First stop band for sound in a laminate of three layers

Longitudinal waves cross an infinite laminate of period 1, obeying −(p u′)′ = λ w u with λ = (2πν)². Its layers have thicknesses d = 0.3, 0.3 and 0.4, moduli p = 2, 10 and 20, and densities w = 8, 1 and 3. Bound the frequencies ν₁ and ν₂ at the edges of the first gap.

Bounds are rounded outwards (lower ones down, upper ones up). Percentages come from the printed numbers, and those after “at least” are rounded down.

The edges are the two lowest antiperiodic eigenvalues λⱼ = 1/xⱼ, and by Hadamard's theorem the period's transfer matrix has (2 + tr T)/4 = Π(1 − λxⱼ). A layer with r = d/p, m = wd and φ² = λrm multiplies (u, pu′) by [[cos φ, r sin φ/φ], [−λm sin φ/φ, cos φ]]. The running product T is a power series with exact rational coefficients, shown here cut short and rounded:

through layer | r | m | T₁₁ | T₁₂ | T₂₁ | T₂₂
1 | 0.15 | 2.4 | 1 − 0.18λ + 0.0054λ² | 0.15 − 0.009λ | −2.4λ + 0.144λ² | 1 − 0.18λ + 0.0054λ²
2 | 0.03 | 0.3 | 1 − 0.2565λ + 0.010641λ² | 0.18 − 0.01512λ | −2.7λ + 0.20925λ² | 1 − 0.2295λ + 0.0089809λ²
3 | 0.02 | 1.2 | 1 − 0.3225λ + 0.018144λ² | 0.2 − 0.02195λ | −3.9λ + 0.55425λ² | 1 − 0.4575λ + 0.030767λ²

The full, unrounded product has
(2 + tr T)/4 ≈ 1 − 0.195 λ + 0.01222781 λ² − 0.0003002263 λ³ + 3.908586×10⁻⁶ λ⁴ − 3.150984×10⁻⁸ λ⁵ + …

The xⱼ are the Green's operator's eigenvalues, all positive, and Newton's identities give its traces sₙ = Σ xⱼⁿ:
s₁ = Σr Σm/4 = 0.2×3.9/4 = 0.195
s₂ ≈ 0.195 s₁ − 0.01222781 × 2 ≈ 0.01356938
s₃ ≈ 0.195 s₂ − 0.01222781 s₁ + 0.0003002263 × 3 ≈ 0.001162285
s₄ ≈ 0.195 s₃ − 0.01222781 s₂ + 0.0003002263 s₁ − 3.908586×10⁻⁶ × 4 ≈ 0.0001036316
s₅ ≈ 0.195 s₄ − 0.01222781 s₃ + 0.0003002263 s₂ − 3.908586×10⁻⁶ s₁ + 3.150984×10⁻⁸ × 5 ≈ 9.465222×10⁻⁶

Since x₁ ≤ s₁, ν₁ ≥ 0.360 (Lyapunov, Krein). The ratio sₙ/sₙ₋₁ bounds x₁ from below, being a weighted mean of the xⱼ. Likewise the roots of (s₃ − xs₂)(s₅ − xs₄) = (s₄ − xs₃)² are Ritz values, and bound x₁ and x₂ from below. From these s₂ to s₅, x² − 0.144417x + 0.00473289 ≈ 0, so x₁ ≥ 0.094144 and x₂ ≥ 0.0502. Each leaves less of s₅ for the other: x₁⁵ + x₂⁵ ≤ s₅, with x₂ ≤ x₁, gives x₁ ≤ 0.098232 and x₂ ≤ 0.0730. The exact traces confirm all four. Without rounding, in terms of ν = 1/(2π√x), and ending at other traces, against a true gap of about 0.11794 (uncertified, from the roots of 2 + tr T):

last trace | ν₁ | ν₂ | share of the gap proved
1 | ≥ 0.360 | ≥ 0.509 | none
2 | [0.466, 0.604] | ≥ 0.554 | none
3 | [0.490, 0.544] | ≥ 0.558 | 11.9%
4 | [0.501, 0.531] | [0.567, 1.323] | 30.5%
5 | [0.507, 0.519] | [0.589, 0.710] | 59.4%
6 | [0.5115, 0.5130] | [0.618, 0.640] | 89.0%
7 | [0.51204, 0.51219] | [0.6281, 0.6314] | 98.3%
8 | [0.512095, 0.512110] | [0.62977, 0.63024] | 99.8%
9 | [0.5121008, 0.5121022] | [0.630002, 0.630069] | 99.97%

Nine traces take 28 ms and forbid 0.5121022 < ν < 0.630002, a band 21% as wide as its central frequency. By their upper bounds, the two edges supply at least 49% and 32% of s₁, and 77% and 22% of s₃. The travel time is Σ√(rm) ≈ 0.600 + 0.0949 + 0.155, so Bragg's condition gives ν ≈ 0.588, inside the gap.